Single positivity conditions for spinless fermions on an infinite sawtooth chain

The c are fermion operators, and n = c†c. The number of particles is free. H is the sum of h over all shifts of the site numbers by multiples of 2. Enclose the ground-state energy per cell, e₀, for
  (a) h = −11n₁ − 11n₂ + 8n₁n₂ + 8n₁n₃ + 8n₂n₃ − (c†₁c₂ + c†₁c₃ + c†₂c₃ + h.c.)
  (b) h = −2n₁ − 2n₂ + 2n₁n₂ + 2n₁n₃ + 2n₂n₃ + (c†₁c₂ + c†₁c₃ + c†₂c₃ + h.c.)

Bounds are rounded outwards (lower ones down, upper ones up). Percentages come from the rounded numbers as printed.

(a) H is unchanged by complex conjugation and shifts. Average the ground state over the group that these generate, and write ≃ between operators that then have equal means. Then h ≃ −11n₁ − 11n₂ − 2c†₁c₂ − 2c†₁c₃ − 2c†₂c₃ + 8n₁n₂ + 8n₁n₃ + 8n₂n₃. The aim is to write this as a constant plus positive multiples of operators P with ⟨P⟩ ≥ 0. Below, |A|² is A†A. The standard conditions D, Q and G are A†A for A made of cc, c†c† and c†c, while T1 and T2 are A†A + AA† for ccc and c†cc.

With inequalities on single sites and bonds, the operators are
  P₁ = n₁n₂ (D)
  P₂ = (1 − n₁)(1 − n₂) = 1 − n₁ − n₂ + n₁n₂ (Q)
  P₃ = |n₁(1 − n₂) − c†₁c₂|² = n₁ + n₂ − 2n₁n₂ − (c†₁c₂ + h.c.) ≃ n₁ + n₂ − 2c†₁c₂ − 2n₁n₂
  P₄ = n₁n₃ (D)
  P₅ = (1 − n₁)(1 − n₃) = 1 − n₁ − n₃ + n₁n₃ ≃ 1 − 2n₁ + n₁n₃ (Q)
  P₆ = |n₁(1 − n₃) − c†₁c₃|² = n₁ + n₃ − 2n₁n₃ − (c†₁c₃ + h.c.) ≃ 2n₁ − 2c†₁c₃ − 2n₁n₃
  P₇ = (1 − n₂)(1 − n₃) = 1 − n₂ − n₃ + n₂n₃ ≃ 1 − n₁ − n₂ + n₂n₃ (Q)
  P₈ = |n₂(1 − n₃) − c†₂c₃|² = n₂ + n₃ − 2n₂n₃ − (c†₂c₃ + h.c.) ≃ n₁ + n₂ − 2c†₂c₃ − 2n₂n₃
Then h ≃ 7P₁ + 3P₂ + P₃ + 9P₄ + P₅ + P₆ + 10P₇ + P₈ − 14, so e₀ ≥ −14.

Allowing triangles too, the new operators are
  P₉ = |5n₁(1 − n₂) − c†₁c₂|² = 25n₁ + n₂ − 26n₁n₂ − (5c†₁c₂ + h.c.) ≃ 25n₁ + n₂ − 10c†₁c₂ − 26n₁n₂
  P₁₀ = n₂n₃ (D)
  P₁₁ = |n₂(1 − n₃) − 5c†₂c₃|² = n₂ + 25n₃ − 26n₂n₃ − (5c†₂c₃ + h.c.) ≃ 25n₁ + n₂ − 10c†₂c₃ − 26n₂n₃
  P₁₂ = |2c₁ − c₂ + 2c₃|² = 4n₁ + n₂ + 4n₃ − (2c†₁c₂ − 4c†₁c₃ + 2c†₂c₃ + h.c.) ≃ 8n₁ + n₂ − 4c†₁c₂ + 8c†₁c₃ − 4c†₂c₃
  P₁₃ = n₁n₂n₃ + (1 − n₁)(1 − n₂)(1 − n₃) = 1 − n₁ − n₂ − n₃ + n₁n₂ + n₁n₃ + n₂n₃ ≃ 1 − 2n₁ − n₂ + n₁n₂ + n₁n₃ + n₂n₃ (T1)
Then 61h ≃ 25P₁ + 23P₂ + 93P₆ + 9P₉ + 48P₁₀ + 9P₁₁ + 8P₁₂ + 674P₁₃ − 697, so e₀ ≥ −697/61 ≥ −11.4263.

For an upper bound, take the state (unnormalized; a ket lists its sites' occupations, and its own creation operators stand in the order of those sites), repeated every four sites:
  |1100⟩ + 7|1010⟩ + |1001⟩ + |0110⟩ on sites 4, 5, 6 and 7, with ⟨c†₅c₆⟩ = ⟨c†₆c₇⟩ = ⟨c†₄c₅⟩ = 7/52, ⟨c†₅c₇⟩ = ⟨n₅n₆⟩ = ⟨n₇⟩ = ⟨n₄n₅⟩ = 1/52, ⟨n₅n₇⟩ = ⟨n₆n₇⟩ = 0, ⟨n₅⟩ = 1/26, ⟨n₆⟩ = 25/26, ⟨n₄⟩ = 51/52
The blocks are created one after another. Between two of them, hopping has mean 0, and densities are independent. For two cells, this gives −6·(7/52) − 2·(1/52) = −11/13 from the hopping, 16·(1/52) + 8·(1/52)·(51/52) + 8·(1/52)·(1/26) = 157/338 from the interaction and −11·(1/26) − 11·(25/26) − 11·(1/52) − 11·(51/52) = −22 from the site terms. So per cell ⟨h⟩ = −7565/676 ≤ −11.1908.

Hence −11.4263 ≤ e₀ ≤ −11.1908, a gap of 56% of the energy that the trial state gains by hopping (0.423 per cell). A ring of 12 sites gives −11.270 (uncertified).

(b) Average as before. Then h ≃ −2n₁ − 2n₂ + 2c†₁c₂ + 2c†₁c₃ + 2c†₂c₃ + 2n₁n₂ + 2n₁n₃ + 2n₂n₃.

With inequalities on single sites and bonds, the operators are
  P₁ = n₁n₂ (D)
  P₂ = |n₁(1 − n₂) + c†₁c₂|² = n₁ + n₂ − 2n₁n₂ + (c†₁c₂ + h.c.) ≃ n₁ + n₂ + 2c†₁c₂ − 2n₁n₂
  P₃ = n₁n₃ (D)
  P₄ = (1 − n₁)(1 − n₃) = 1 − n₁ − n₃ + n₁n₃ ≃ 1 − 2n₁ + n₁n₃ (Q)
  P₅ = |n₁(1 − n₃) + c†₁c₃|² = n₁ + n₃ − 2n₁n₃ + (c†₁c₃ + h.c.) ≃ 2n₁ + 2c†₁c₃ − 2n₁n₃
  P₆ = (1 − n₂)(1 − n₃) = 1 − n₂ − n₃ + n₂n₃ ≃ 1 − n₁ − n₂ + n₂n₃ (Q)
  P₇ = |n₂(1 − n₃) + c†₂c₃|² = n₂ + n₃ − 2n₂n₃ + (c†₂c₃ + h.c.) ≃ n₁ + n₂ + 2c†₂c₃ − 2n₂n₃
Then h ≃ 4P₁ + P₂ + 3P₃ + P₄ + P₅ + 4P₆ + P₇ − 5, so e₀ ≥ −5.

Allowing triangles too, the new operators are
  P₈ = |c₁ + c₂ + c₃|² = n₁ + n₂ + n₃ + (c†₁c₂ + c†₁c₃ + c†₂c₃ + h.c.) ≃ 2n₁ + n₂ + 2c†₁c₂ + 2c†₁c₃ + 2c†₂c₃
  P₉ = |c†₁ − 2c†₂ + c†₃|² = 6 − n₁ − 4n₂ − n₃ + (2c†₁c₂ − c†₁c₃ + 2c†₂c₃ + h.c.) ≃ 6 − 2n₁ − 4n₂ + 4c†₁c₂ − 2c†₁c₃ + 4c†₂c₃
  P₁₀ = |2c₁ + c₂ + 2c₃|² = 4n₁ + n₂ + 4n₃ + (2c†₁c₂ + 4c†₁c₃ + 2c†₂c₃ + h.c.) ≃ 8n₁ + n₂ + 4c†₁c₂ + 8c†₁c₃ + 4c†₂c₃
  P₁₁ = n₁n₂n₃ + (1 − n₁)(1 − n₂)(1 − n₃) = 1 − n₁ − n₂ − n₃ + n₁n₂ + n₁n₃ + n₂n₃ ≃ 1 − 2n₁ − n₂ + n₁n₂ + n₁n₃ + n₂n₃ (T1)
Then 15h ≃ 5P₈ + 2P₉ + 3P₁₀ + 30P₁₁ − 42, so e₀ ≥ −14/5 = −2.8.

For an upper bound, take the state, repeated every four sites:
  |1100⟩ − 6|1010⟩ + 2|1001⟩ + 3|0110⟩ − |0101⟩ + |0011⟩ on sites 4, 5, 6 and 7, with ⟨c†₅c₆⟩ = −7/52, ⟨c†₅c₇⟩ = −1/52, ⟨c†₆c₇⟩ = −15/52, ⟨n₅n₆⟩ = 9/52, ⟨n₅n₇⟩ = ⟨n₆n₇⟩ = ⟨n₄n₅⟩ = 1/52, ⟨n₅⟩ = 11/52, ⟨n₆⟩ = 23/26, ⟨c†₄c₅⟩ = −5/13, ⟨n₇⟩ = 3/26, ⟨n₄⟩ = 41/52
For two cells, this gives 2·(−7/52) + 2·(−1/52) + 2·(−15/52) + 2·(−5/13) = −43/26 from the hopping, 2·(9/52) + 6·(1/52) + 2·(3/26)·(41/52) + 2·(3/26)·(11/52) = 9/13 from the interaction and −2·(11/52) − 2·(23/26) − 2·(3/26) − 2·(41/52) = −4 from the site terms. So per cell ⟨h⟩ = −129/52 ≤ −2.4807.

Hence −2.8 ≤ e₀ ≤ −2.4807, a gap of 39% of the energy that the trial state gains by hopping (0.827 per cell). A ring of 12 sites gives −2.576.